Weighted Anderson clusters for the spin-½ Heisenberg checkerboard ladder

Each cell n ∈ ℤ has spins aₙ, bₙ, cₙ and dₙ of length ½ (ħ = 1), and

H = Σₙ [aₙ·cₙ + bₙ·dₙ + cₙ·aₙ₊₁ + dₙ·bₙ₊₁ + aₙ·bₙ + cₙ·dₙ + aₙ·dₙ + bₙ·cₙ].

Bound the ground-state energy per cell, e, by sharing each coupling among its copies in a finite cluster, equally and then optimally.

Gaps come from the printed, rounded bounds.

If the translates of K add up to H, then e is at least K's lowest level. All bounds are verified and rounded outwards. On the consecutive sites a₁, b₁, c₁, d₁, a₂, b₂ (written a₁…b₂), equal shares give

K = a₁·c₁ + b₁·d₁ + c₁·a₂ + d₁·b₂ + (1/2) (a₁·b₁ + a₂·b₂) + c₁·d₁ + a₁·d₁ + b₁·c₁.

The sectors of K begin at −(5 + √13)/4 ≈ −2.1514 for total spin 0 (5 multiplets), −2.132 for 1 (9), −0.651 for 2 (5) and 2 for 3 (1). So e ≥ −2.152.

On c₁…a₃, equal shares give

K = a₂·c₂ + b₂·d₂ + (1/2) (c₁·a₂ + c₂·a₃ + c₁·d₁ + c₂·d₂) + d₁·b₂ + a₂·b₂ + a₂·d₂ + b₂·c₂.

The sectors of K begin at −2.222 for total spin ½ (14 multiplets), −1.843 for 3/2 (14), −0.554 for 5/2 (6) and 2 for 7/2 (1). So e ≥ −2.222.

The lowest multiplet has ⟨c₁·a₂⟩ = −0.13 and ⟨c₂·a₃⟩ = −0.50; ⟨c₁·d₁⟩ = −0.36 and ⟨c₂·d₂⟩ = 0.16. To first order, moving part of a positive coupling to a copy with a higher mean raises the level. Optimizing and rounding gives

K = a₂·c₂ + b₂·d₂ + 0.94 c₁·a₂ + 0.06 c₂·a₃ + d₁·b₂ + a₂·b₂ + 0.49 c₁·d₁ + 0.51 c₂·d₂ + a₂·d₂ + b₂·c₂.

The sectors of K begin at −2.1403 for total spin ½, −2.085 for 3/2, −0.629 for 5/2 and 2 for 7/2. So e ≥ −2.141.

Matrix-product states of bond dimension χ give e ≤ −1.660 (χ = 2), −2.012 (χ = 4), −2.0337 (χ = 8), −2.0346 (χ = 16) and −2.0347 (χ = 32 to 48). For 12 of the 31 clusters tried, picked by their results, the table has the lower bound with equal shares, that level's total spin, and the bound with optimized shares. A gap is the distance to −2.0347 as a fraction of |e| ≈ 2.0347.

cluster | spins | states | equal shares | total spin | gap | optimized | gap | time
a₁…b₂ | 6 | 64 | −2.152 | degenerate | 5.8% | −2.152 | 5.8% | 0.02 s
c₁…a₃ | 7 | 128 | −2.222 | ½ | 9.2% | −2.141 | 5.2% | 0.05 s
a₁…d₂ | 8 | 256 | −2.367 | 0 | 16% | −2.140 | 5.2% | 0.05 s
a₁…a₃ | 9 | 512 | −2.198 | ½ | 8.0% | −2.074 | 1.9% | 0.1 s
a₁…b₃ | 10 | 1024 | −2.122 | 0 | 4.3% | −2.054 | 0.95% | 0.3 s
b₁…c₃ | 10 | 1024 | −2.253 | 0 | 11% | −2.109 | 3.7% | 0.3 s
c₁…d₃ | 10 | 1024 | −2.122 | 0 | 4.3% | −2.054 | 0.95% | 0.2 s
d₁…a₄ | 10 | 1024 | −2.139 | 0 | 5.1% | −2.073 | 1.9% | 0.2 s
c₁…a₄ | 11 | 2048 | −2.113 | ½ | 3.8% | −2.054 | 0.95% | 0.4 s
a₁…d₃ | 12 | 4096 | −2.235 | 0 | 9.8% | −2.054 | 0.95% | 2 s
a₁…a₄ | 13 | 8192 | −2.139 | ½ | 5.1% | −2.0423 | 0.37% | 1 s
a₁…b₄ | 14 | 16384 | −2.104 | 0 | 3.4% | −2.0389 | 0.21% | 5 s

So −2.0389 ≤ e ≤ −2.0347. The lower bound comes from the row a₁…b₄, by a separate certificate that is not printed. Optimized, a₁…a₃ already beats the −2.104 of 14 spins with equal shares. The cluster b₁…c₃, which cuts a₁·c₁, d₀·b₁, a₁·b₁, a₁·d₁ on the left and b₃·d₃, c₃·a₄, c₃·d₃, a₃·d₃ on the right, leaves an optimized gap of 0.0743, which is 3.8 times the 0.0193 of a₁…b₃, which cuts c₀·a₁, d₀·b₁ on the left and a₃·c₃, b₃·d₃, a₃·d₃, b₃·c₃ on the right.

On a₁…b₄, the rounded shares below, listed from left to right, prove e ≥ −2.0391. This cluster's −2.0389 in the table above uses the shares before rounding. At the optimum, some state of the lowest level gives all copies of a term one mean. The means are uncertified.

term | copies' means at equal shares | new shares | common mean at the optimum | trial state
aₙ·cₙ | 0.00, −0.04, −0.04 | 0.22, 0.5, 0.28 | −0.043 | −0.029
bₙ·dₙ | 0.00, −0.04, −0.04 | 0.22, 0.5, 0.28 | −0.043 | −0.029
cₙ·aₙ₊₁ | −0.58, −0.59, −0.58 | 0.45, 0.5, 0.05 | −0.548 | −0.544
dₙ·bₙ₊₁ | −0.58, −0.59, −0.58 | 0.45, 0.5, 0.05 | −0.548 | −0.544
aₙ·bₙ | −0.75, −0.39, −0.34, −0.39 | 0.04, 0.66, 0.31, −0.01 | −0.385 | −0.414
cₙ·dₙ | −0.39, −0.34, −0.39 | 0.21, 0.65, 0.14 | −0.385 | −0.414
aₙ·dₙ | 0.00, −0.04, −0.04 | 0.22, 0.5, 0.28 | −0.043 | −0.029
bₙ·cₙ | 0.00, −0.04, −0.04 | 0.22, 0.5, 0.28 | −0.043 | −0.029

Periodic rings have the uncertified energies per cell −2.1397 for 2 cells (below [−2.0389, −2.0347]), −2.0538 for 3 (below) and −2.038818 for 4 (inside).

With coupling J on bₙ·cₙ, the cluster c₁…a₃ has these rounded best shares. The upper bounds use χ ≤ 16.

J | equal-share bound | shares of cₙ·aₙ₊₁ | cₙ·dₙ | e ≥ | e ≤
0.25 | −2.213 | 0.3, 0.7 | 0.1, 0.9 | −2.181 | −2.090
0.5 | −2.176 | 0.5, 0.5 | 0.25, 0.75 | −2.155 | −2.058
1.5 | −2.478 | 0.75, 0.25 | 0, 1 | −2.334 | −2.105
2 | −2.798 | 0.5, 0.5 | 0, 1 | −2.595 | −2.405